The order of the low levels of LiHeH₂⁵⁺ (line, R = 2.5 bohr)

Two electrons move in the continuum around fixed nuclei: Li, He, H(1) and H(2) lie on a line in that order, with spacing R, where R = 2.5. In atomic units Ĥ = h₁ + h₂ + 1/r₁₂, with h = −∇²/2 − 3/r_Li − 2/r_He − 1/r_H(1) − 1/r_H(2). Energies omit the nuclear repulsion, 1/2.5 + 2/2.5 + 6/2.5 + 2/5 + 3/5 + 3/7.5 = 5. The point group is C∞v, of whose rotations about the z axis only multiples of 45° are used to sort the states. Levels are numbered 1¹Σ⁺, 2¹Σ⁺, … in each sector. How much of their order can be proved?

Bounds are rounded outwards (lower ones down, upper ones up). Gaps come from the printed numbers.

The states of h below −1.02 are counted by the eigenvalues above 1 of its Birman–Schwinger kernel. Expanding that in 2024 Sturmians, with a bound on the rest, shows that eigenvalue number 30 is at most 0.985, so there are only 29: 11×σ + 6×π + 2×δ + φ. Gaussian orbitals |i⟩ approximate those, and 5×σ + 2×π more allow for correlation. Bounds on their residuals prove h ≥ Σ eᵢ|i⟩⟨i| − 1.02(1 − P), where P projects on all 38. These are the main ones used below, with their radius about the centre of charge, their mean inverse distance from each kind of centre (which shows where they sit) and their e:

orbital | √⟨r²⟩ | ⟨1/r_Li⟩ | ⟨1/r_He⟩ | ⟨1/r_H(1)⟩ | ⟨1/r_H(2)⟩ | e
1σ | 2.54 | 3.00 | 0.40 | 0.20 | 0.13 | −5.645
2σ | 0.883 | 0.43 | 1.98 | 0.39 | 0.20 | −3.811
3σ | 2.04 | 0.67 | 0.67 | 0.46 | 0.20 | −2.444
1π | 2.50 | 0.69 | 0.48 | 0.24 | 0.15 | −2.277
4σ | 2.6 | 0.36 | 0.58 | 0.89 | 0.33 | −2.224
5σ | 3.6 | 0.78 | 0.31 | 0.19 | 0.13 | −1.998
2π | 2.4 | 0.48 | 0.56 | 0.33 | 0.19 | −1.880
6σ | 3.8 | 0.25 | 0.44 | 0.46 | 0.63 | −1.754

Without repulsion a configuration has its bare energy, the sum of its e. A state with an electron outside P is only known to lie above −5.645 − 1.02 = −6.665, a ceiling on every bound from these orbitals. Bazley's projection restores part of the repulsion: by Cauchy–Schwarz, 1/r₁₂ is at least the operator that is (Q r₁₂ Q)⁻¹ on a set Q of configurations and 0 elsewhere, so that replacement lowers every level. Here Q holds all 1444 products, and the true Ĥ in the same space gives upper bounds (32 s). Each gap is relative to the level's distance below the one-electron ion at −5.638.

level | leading configuration (uncertified) | its bare energy | lower | upper | gap
1¹Σ⁺ | (1σ)² 95% | −5.645 − 5.645 = −11.290 | −9.727 | −9.556 | 4.4%
1³Σ⁺ | 1σ 2σ over 99% | −5.645 − 3.811 = −9.456 | −9.045 | −9.034 | 0.32%
2¹Σ⁺ | 1σ 2σ 97% | −5.645 − 3.811 = −9.456 | −9.034 | −9.018 | 0.47%
2³Σ⁺ | 1σ 4σ 50% | −5.645 − 2.224 = −7.869 | −7.728 | −7.717 | 0.53%
3¹Σ⁺ | 1σ 4σ 58% | −5.645 − 2.224 = −7.869 | −7.722 | −7.710 | 0.58%
3³Σ⁺ | 1σ 3σ 46% | −5.645 − 2.444 = −8.089 | −7.419 | −7.397 | 1.3%
1³Π | 1σ 1π 78% | −5.645 − 2.277 = −7.922 | −7.400 | −7.384 | 0.92%
1¹Π | 1σ 1π 71% | −5.645 − 2.277 = −7.922 | −7.386 | −7.367 | 1.1%
4¹Σ⁺ | 1σ 3σ 47% | −5.645 − 2.444 = −8.089 | −7.356 | −7.306 | 3.0%
4³Σ⁺ | 1σ 6σ 81% | −5.645 − 1.754 = −7.399 | −7.208 | −7.194 | 0.90%
5¹Σ⁺ | 1σ 6σ 82% | −5.645 − 1.754 = −7.399 | −7.204 | −7.188 | 1.0%
2³Π | 1σ 2π 66% | −5.645 − 1.880 = −7.525 | −7.082 | −7.061 | 1.5%
2¹Π | 1σ 2π 54% | −5.645 − 1.880 = −7.525 | −7.055 | −7.024 | 2.2%
5³Σ⁺ | 1σ 5σ 70% | −5.645 − 1.998 = −7.643 | −7.053 | −7.030 | 1.7%

The same calculation puts every other level at −7.018 or above, so exactly 5·1 + 2·2 + 5·3 + 2·6 = 36 states lie lower, counting each level's spin and spatial degeneracy. The proved order is 1¹Σ⁺ < {1³Σ⁺, 2¹Σ⁺} < {2³Σ⁺, 3¹Σ⁺} < {3³Σ⁺, 1³Π, 1¹Π} < 4¹Σ⁺ < {4³Σ⁺, 5¹Σ⁺} < 2³Π < {2¹Π, 5³Σ⁺}, with chains of overlapping enclosures in braces. Within braces, 3³Σ⁺ lies below 1¹Π. Repulsion puts 5¹Σ⁺ below 5³Σ⁺, although 1σ 6σ starts 0.244 above 1σ 5σ.

Separate Temple–Lehmann bounds with correlated Gaussians narrow 1¹Σ⁺ to [−9.5693566, −9.5693351], 1³Σ⁺ to [−9.0351845, −9.0351640], 2¹Σ⁺ to [−9.019455, −9.019383] and 1³Π to [−7.386731, −7.385778]. That sharpens the order to 1¹Σ⁺ < 1³Σ⁺ < 2¹Σ⁺ < {2³Σ⁺, 3¹Σ⁺} < 3³Σ⁺ < {1³Π, 1¹Π} < 4¹Σ⁺ < {4³Σ⁺, 5¹Σ⁺} < 2³Π < {2¹Π, 5³Σ⁺}.

Where one configuration makes up at least half of both a triplet and a singlet of the same symmetry, the best of these enclosures test Hund's rule. The means are those of the pure configuration in each spin:

configuration | levels | ⟨r₁₂⟩ | ⟨1/r₁₂⟩ | singlet − triplet | lower level
1σ 2σ | 1³Σ⁺, 2¹Σ⁺ | 2.55, 2.54 | 0.419, 0.431 | [0.0157090, 0.0158015] | triplet
1σ 4σ | 2³Σ⁺, 3¹Σ⁺ | 4.18, 4.16 | 0.321, 0.357 | [−0.005, 0.018] | undecided
1σ 1π | 1³Π, 1¹Π | 1.94, 1.87 | 0.630, 0.712 | [−0.000222, 0.019731] | undecided
1σ 6σ | 4³Σ⁺, 5¹Σ⁺ | 5.32, 5.32 | 0.238, 0.245 | [−0.010, 0.020] | undecided
1σ 2π | 2³Π, 2¹Π | 2.88, 2.85 | 0.449, 0.492 | [0.006, 0.058] | triplet